The saturation field of the spin-½ XXZ J₁–J₃ chain

Each site n ∈ ℤ has a spin Sₙ of length ½ (ħ = 1), and

H = H₀ − h Sᶻ_total, with H₀ = Σₙ [−(SˣₙSˣₙ₊₁ + SʸₙSʸₙ₊₁) − 2 SᶻₙSᶻₙ₊₁ + 0.5 (SˣₙSˣₙ₊₃ + SʸₙSʸₙ₊₃) + SᶻₙSᶻₙ₊₃].

Bracket h_sat, the least h at which the polarized state is a ground state.

Bounds, and their ratios to the one-magnon threshold h₁, are rounded outwards (lower ones down, upper ones up), but values after ≈ are rounded to the nearest. Those ratios and the excesses come from the printed numbers.

The polarized state has ⟨H₀⟩ = −2 × 1/4 + 1/4 = −0.25 per site. A magnon (one spin lowered by a step) of momentum k costs h + T(k), with T(k) = 1 − cos k + 0.5 cos 3k.

With u = cos k, h + T = h + 2u³ − 2.5u + 1. This is h + 0.5 at k = 0 and h + 1.5 at k = π. Over all k, the largest root in h occurs at k ≈ 0.277π. Below it a magnon lowers the energy, so h_sat ≥ h₁ = (−18 + 5√15)/18 ≈ 0.07583.

For each spin let ν = ½ − Sᶻ and β = S⁺. Then, summing the quadratic form over sites, H = const + β†(h + T)β + V, with

V = Σₙ [−2 νₙνₙ₊₁ + νₙνₙ₊₃].

Magnons attract through νₙνₙ₊₁, so h₁ might not suffice.

N magnons that change H₀ by E prove h_sat ≥ −E/N. On Bloch sums of the magnon pairs S₁S₂, S₁S₃, S₁S₅ and S₁S₆ with momentum 0, H₀ changes by [[0, −0.5, 0.5, 0], [−0.5, 2, 0, 0.5], [0.5, 0, 2, −1], [0, 0.5, −1, 2]], with lowest level at most −0.2814, so h_sat ≥ 0.1407, above h₁. Each row below limits the span from the first magnon to the last, in sites, which cramps the larger N.

N | greatest span | states | momentum | mean span | h_sat ≥ | above h₁?
2 | 48 | 48 | 0.58π | 1.6 | 0.3128 | yes
3 | 24 | 276 | π | 2.2 | 0.5982 | yes
4 | 16 | 560 | 0.75π | 7.5 | 0.4521 | yes
5 | 12 | 495 | 0.45π | 8.7 | 0.4510 | yes
6 | 12 | 792 | 0 | 9.6 | 0.5582 | yes

The three magnons favour S₁S₂S₃ (89%), S₁S₃S₅ (2.4%) and S₁S₂S₆ (1.9%), with the rest spread over other configurations.

From above, H is the sum of the translates of

K = −(1/3) (Sˣ₁Sˣ₂ + Sʸ₁Sʸ₂ + Sˣ₂Sˣ₃ + Sʸ₂Sʸ₃ + Sˣ₃Sˣ₄ + Sʸ₃Sʸ₄) − (2/3) (Sᶻ₁Sᶻ₂ + Sᶻ₂Sᶻ₃ + Sᶻ₃Sᶻ₄) + (1/2) (Sˣ₁Sˣ₄ + Sʸ₁Sʸ₄) + Sᶻ₁Sᶻ₄ − h[(1/4) (Sᶻ₁ + Sᶻ₂ + Sᶻ₃ + Sᶻ₄)],

whose polarized state lies below all its states with 1, 2, 3 and 4 magnons beyond h ≈ 1.75403, 0.734, 0.585 and 0.000, so h_sat ≤ 1.755. Longer runs of sites, and added terms that cancel between translates, give these upper bounds:

cluster | equal shares | best terms added | excess over 0.5982 | time
S₁…S₄ | 1.755 | 0.797 | 33% | 0.05 s
S₁…S₅ | 0.984 | 0.764 | 28% | 0.08 s
S₁…S₆ | 0.826 | 0.764 | 28% | 0.1 s
S₁…S₇ | 0.773 | 0.635 | 6.2% | 0.2 s
S₁…S₈ | 0.859 | 0.632 | 5.7% | 2 s

So 0.5982 ≤ h_sat ≤ 0.632, which is 7.8 to 8.4 times h₁. The lower bound comes from the row with N = 3 and greatest span 24, and the upper from the row S₁…S₈, by separate certificates that are not printed.

With coupling g on SᶻₙSᶻₙ₊₃, and 2, 3 and 4 magnons kept within spans of only 32, 16 and 10 sites, which can understate or hide their binding:

g | h₁ | reached at | from 2 to 4 magnons | best upper bound on S₁…S₇
1.5 | (−9 + 5√15)/18 ≈ 0.5758 | k ≈ 0.277π | 1.0925 (N = 3) | 1.1268
2 | 5√15/18 ≈ 1.0758 | k ≈ 0.277π | 1.5879 (N = 3) | 1.6208
3 | (18 + 5√15)/18 ≈ 2.0758 | k ≈ 0.277π | 2.5807 (N = 3) | 2.6119